4-state Potts model on the trillium lattice, with J₁ and J₂

The infinite trillium lattice has sites (2,1,−1), (0,0,0), (−1,2,1), (1,−1,2), repeated with periods (4,0,0), (0,4,0) and (0,0,4), with metric R² = x² + y² + z². Each site has one of 4 colours s, and H = Σ J δ(sᵢ, sⱼ), counting each pair once, with couplings labelled by symmetry class.

class | R² | example | pairs per site
1 | 6 | (2,1,−1) to (0,0,0) | 3
2 | 14 | (0,0,0) to (3,2,1) | 6

Bound the ground-state energy per site, E₀, for (J₁, J₂) = (5, −2), (−3, 1), (−1, 1) and (5, −4).

With spatial averages P = ⟨δ(sᵢ, sⱼ)⟩, the energy per site is E = 3J₁P₁ + 6J₂P₂. An inequality that holds in every state of a small cluster can be averaged over all the cluster's symmetry images. That makes it a linear constraint on these moments in any configuration, periodic or not. Below, a, b, c, … are the values on a cluster's sites, in order, and brackets give the classes of their pairs. Each step adds a constraint that the last optimum violates, and minimizes E again. The steps were picked from a wider search, with the final certificate known.

For (5, −2), E = 15P₁ − 12P₂. Term by term, E ≥ −12 at the moments (P₁, P₂) = (0, 1).
On the triangle a (0,0,0), b (3,2,1), c (1,3,2) [bc in class 1; ab, ac in 2], weights −1, 1, 1 give ⟨Σ N²⟩ = 3 + 2P₁ − 4P₂ ≥ 1, or L₁ = 1 + P₁ − 2P₂ ≥ 0. Here N is the total weight of the sites of one colour, and 4 integers with a given sum have the least Σ N² when as equal as possible. It was −1 at the last optimum; now linear programming gives E ≥ −6 at (0, 1/2).
On the tetrahedron a (0,0,0), b (3,2,1), c (1,3,2), d (2,1,3) [bc, bd, cd in 1; ab, ac, ad in 2], weights −1, 1, 1, 1 give ⟨Σ N²⟩ = 4 + 6P₁ − 6P₂ ≥ 1+1, or L₂ = 1 + 3P₁ − 3P₂ ≥ 0. It was −1/2; now E ≥ −4 at (0, 1/3).
The certificate is E + 4 = 4L₂ + 3P₁, in which no term is negative. From above, a search of periodic cells suggests colour 1 where 2x + y + z ≡ 0 mod 8; colour 2 for 1, 3; colour 3 for 5, 7; otherwise colour 4 (8-site cell). Per cell 0 of 24 and 16 of 48 pairs are alike, which matches the optimum, so E₀ = −4.
Relative to the ordering energy (a uniformly random configuration’s energy minus this one’s), 3/4 + 4 = 19/4, the gap went 168%, 42%, 0, and dropping one constraint reopens it to 42% (L₂). For general couplings the multipliers are −2J₂ on L₂ and 3J₁ + 6J₂ on P₁. Varying J₂ alone, the proof holds for −5/2 ≤ J₂ ≤ 0. Below −5/2 the structure is beaten by colour 1 where 2x + y + z ≡ 0, 5, 7 mod 8; otherwise colour 2 (8-site cell), with moments (1/3, 2/3). Above 0 it is beaten by colour 1 where x ≡ 1 mod 4; colour 2 for 2; colour 3 for 3; otherwise colour 4 (4-site cell), with moments (0, 0).

For (−3, 1), E = −9P₁ + 6P₂. With L₁ and L₂, E ≥ −9 at (1, 0).
On (2,1,−1), (0,0,0), (−1,2,1) [ab, bc in 1; ac in 2], weights 1, −1, 1 give ⟨Σ N²⟩ = 3 − 4P₁ + 2P₂ ≥ 1, or L₃ = 1 − 2P₁ + P₂ ≥ 0. It was −1; now E ≥ −9/2 at (1/2, 0).
On the tetrahedron a (2,1,−1), b (0,0,0), c (−1,2,1), d (1,−1,2) [ab, bc, bd in 1; ac, ad, cd in 2], weights 1, −1, 1, 1 give ⟨Σ N²⟩ = 4 − 6P₁ + 6P₂ ≥ 1+1, or L₄ = 1 − 3P₁ + 3P₂ ≥ 0. It was −1/2; now E ≥ −4 at (2/3, 1/3).
The certificate is E + 4 = 3L₃ + L₄. Take colour 1 where y + z ≡ 0, 3, 5 mod 8; otherwise colour 2 (8-site cell). Per cell 16 of 24 and 16 of 48 pairs are alike, which matches the optimum, so E₀ = −4.
Relative to the ordering energy, −3/4 + 4 = 13/4, the gap went 154%, 15%, 0, and dropping one constraint reopens it to 31% (L₃) or 15% (L₄). As P₂ = 1/3 − L₃ + (2/3)L₄, any configuration within ε of E₀ has 1/3 − (1/3)ε ≤ P₂ ≤ 1/3 + (2/3)ε.

For (−1, 1), E = −3P₁ + 6P₂. With L₁ to L₄, E ≥ −1 at (1/3, 0).
The certificate is E + 1 = L₄ + 3P₂. Take colour 1 where y + z ≡ 1, 7 mod 8; colour 2 for 3, 5; colour 3 for 4; otherwise colour 4 (8-site cell). Per cell 8 of 24 and 0 of 48 pairs are alike, which matches the optimum, so E₀ = −1.
Relative to the ordering energy, 3/4 + 1 = 7/4, dropping one constraint reopens the gap to 29% (L₄). The simpler choice of colour 1 where x ≡ 1 mod 4; colour 2 for 2; colour 3 for 3; otherwise colour 4 (4-site cell) has moments (0, 0), so the certificate's nonzero term is L₄ = 1, and it lies 1 above the lower bound.

For (5, −4), E = 15P₁ − 24P₂. With L₁ to L₄, E ≥ −11 at (1/3, 2/3).
The certificate is E + 11 = 9L₁ + 2L₂. Take colour 1 where 2x + y + z ≡ 0, 5, 7 mod 8; otherwise colour 2 (8-site cell). Per cell 8 of 24 and 32 of 48 pairs are alike, which matches the optimum, so E₀ = −11.
Relative to the ordering energy, −9/4 + 11 = 35/4, dropping one constraint reopens the gap to 34% (L₁) or 11% (L₂). For general couplings the multipliers are −3J₁ − 6J₂ on L₁ and 2J₁ + 2J₂ on L₂. Varying J₂ alone, the proof holds for −5 ≤ J₂ ≤ −5/2. Below −5 the structure is beaten by colour 1 everywhere, with moments (1, 1). Above −5/2 it is beaten by colour 1 where 2x + y + z ≡ 0 mod 8; colour 2 for 1, 3; colour 3 for 5, 7; otherwise colour 4 (8-site cell), with moments (0, 1/3).

The searches whose results were kept took under 0.01 s, with candidate clusters and inequalities already listed.